Density-matrix conditions for an acyclic C₇H₉ radical in the Hubbard model

The molecule is C₇H₉, with the SMILES [CH2]C(=C)C=CC=C. Its seven carbons, numbered in that order, have one π orbital each, and the six bonds are 1–2–3, 4–5–6–7 and 2–4. The Hamiltonian is H = −t Σ hᵢⱼ + U Σ nᵢ↑nᵢ↓, where hᵢⱼ = Σσ (c†ᵢσ cⱼσ + h.c.) hops along a bond. Here t = 1 and U = 6, so energies are in units of t.

We bound E₀, the lowest energy of this finite lattice model with seven π electrons and any spin, by minimizing ⟨H⟩ under conditions that every two-electron density matrix obeys. The dual solutions are verified in interval arithmetic.

Bounds are rounded outwards (lower ones down, upper ones up, after a tiny safety margin that can shift even round values). Gaps, gains and their percentages come from the printed numbers.

The Hückel levels are ±1.932, ±1.414, ±0.518 and 0, so seven free electrons leave an open shell, with one in the orbital at 0. The best determinant found gives E₀ ≤ −1.943 and a Lanczos vector of spin 1/2 over 1225 determinants gives E₀ ≤ −2.559, a correlation energy of 0.616.

Averaged over spin rotations and the symmetry (1↔3), the one- and two-electron density matrices have 437 distinct entries, which fix ⟨H⟩ and are tied by ⟨Σnᵢ⟩ = 7 and ⟨c†c(Σnᵢ − 7)⟩ = 0. Condition D asks for ⟨A†A⟩ ≥ 0 for every combination A of products cc, which gives blocks of 28 singlet and 21 triplet pairs. Alone, it lets all 21 electron pairs take the ground state of two electrons with the one-body terms divided by 6. That energy is at least −0.5618 for a singlet and −0.5577 for a triplet, so E₀ ≥ 21×(−0.5618) = −11.7978. This puts 5.09 electrons in one orbital.

Q does the same for c†c†, and G for c†c less a constant, with 49 charge and 49 spin operators. T1 and T2 ask for ⟨A†A + AA†⟩ ≥ 0 with A made of ccc or of c†cc, in which three-electron terms cancel; T2 has 343 spin-½ and 147 spin-3/2 operators. Symmetry splits the blocks further.

conditions | largest block | seconds | E₀ ≥ | gap/correlation energy
DQ | 22 | 0.3 | −4.169 | 261%
DG | 37 | 0.7 | −2.857 | 48%
DQG | 37 | 0.8 | −2.825 | 43%
DQG + T1 | 76 | 1.9 | −2.662 | 17%
DQG + T2 terms within a bond | 37 | 0.9 | −2.811 | 41%
DQG + T2 terms on any two atoms | 99 | 1.5 | −2.643 | 14%
DQG + T1 + T2 | 234 | 11 | −2.591 | 5.2%
DQG at Sᶻ = ½, without the spin average | 73 | 6.7 | −2.782 | 36%

The optima found violate the missing conditions by these lowest eigenvalues, for A with a unit vector of coefficients over distinct products of spin orbitals.

optimum | Q (singlet, triplet) | G (charge, spin) | T1 (spin ½, 3/2) | T2 (spin ½, 3/2)
D | −2.4, −2.4 | −7.1, −13 | −2.5, −2.5 | −13, −13
DQ | imposed | −0.65, −0.64 | −0.18, −0.15 | −0.74, −0.66
DG | −0.034, −0.0098 | imposed | −0.074, −0.043 | −0.098, −0.070
DQG | imposed | imposed | −0.070, −0.044 | −0.087, −0.074
DQG + T1 | imposed | imposed | imposed | −0.027, −0.031

A most violated T2 operator at the DQG optimum has 2%, 79% and 19% of its weight on one, two and three atoms. Of the 0.234 that T1 and T2 gain together, T1 alone brings 70% and T2 within bonds 6%. Taking one block out of DQG lowers its unrounded bound by 0.252 for G's spin block, 0.096 for G's charge block, 0.029 for D's singlets and 0.029 for Q's singlets, and by under 0.001 for D's triplets or Q's triplets. Some of the uncertified optimal moments compare with the symmetry-averaged trial state's as follows.

moment | DQ | DQG | all five | trial state
⟨n₁↑n₁↓⟩ | 0.029 | 0.031 | 0.032 | 0.032
⟨n₂↑n₂↓⟩ | 0.054 | 0.070 | 0.076 | 0.074
⟨n₄↑n₄↓⟩ | 0.041 | 0.055 | 0.058 | 0.057
⟨n₅↑n₅↓⟩ | 0.043 | 0.057 | 0.059 | 0.058
⟨n₆↑n₆↓⟩ | 0.041 | 0.057 | 0.060 | 0.059
⟨h₁₂⟩ | 1.011 | 0.790 | 0.780 | 0.787
⟨h₂₄⟩ | 0.507 | 0.677 | 0.604 | 0.538
⟨h₄₅⟩ | 1.318 | 0.924 | 0.945 | 0.965
⟨h₅₆⟩ | 0.588 | 0.716 | 0.625 | 0.575
⟨h₆₇⟩ | 1.395 | 0.961 | 0.992 | 1.019
⟨S₁·S₂⟩ | −0.857 | −0.414 | −0.388 | −0.394
⟨S₂·S₄⟩ | −0.214 | −0.282 | −0.226 | −0.184
⟨S₄·S₅⟩ | −1.222 | −0.489 | −0.501 | −0.532
⟨S₅·S₆⟩ | −0.315 | −0.313 | −0.251 | −0.218
natural occupation 3 | 1.719 | 1.378 | 1.381 | 1.403
natural occupation 4 | 1.000 | 1.000 | 1.000 | 1.000
natural occupation 5 | 0.281 | 0.622 | 0.617 | 0.597

As U varies, the first three rungs give these lower bounds.

U | best determinant | trial spin | E₀ ≤ | DQ | DG | DQG | last gap/correlation energy
−4 | −15.553 | 1/2 | −16.390 | −84.001 | −17.720 | −17.676 | 154%
1 | −6.121 | 1/2 | −6.256 | −6.561 | −6.295 | −6.287 | 23%
2 | −4.641 | 1/2 | −5.081 | −5.818 | −5.200 | −5.174 | 21%
4 | −2.808 | 1/2 | −3.482 | −4.828 | −3.732 | −3.694 | 31%
8 | −1.476 | 1/2 | −1.997 | −3.688 | −2.298 | −2.274 | 53%
16 | −0.747 | 1/2 | −1.042 | −2.571 | −1.271 | −1.264 | 75%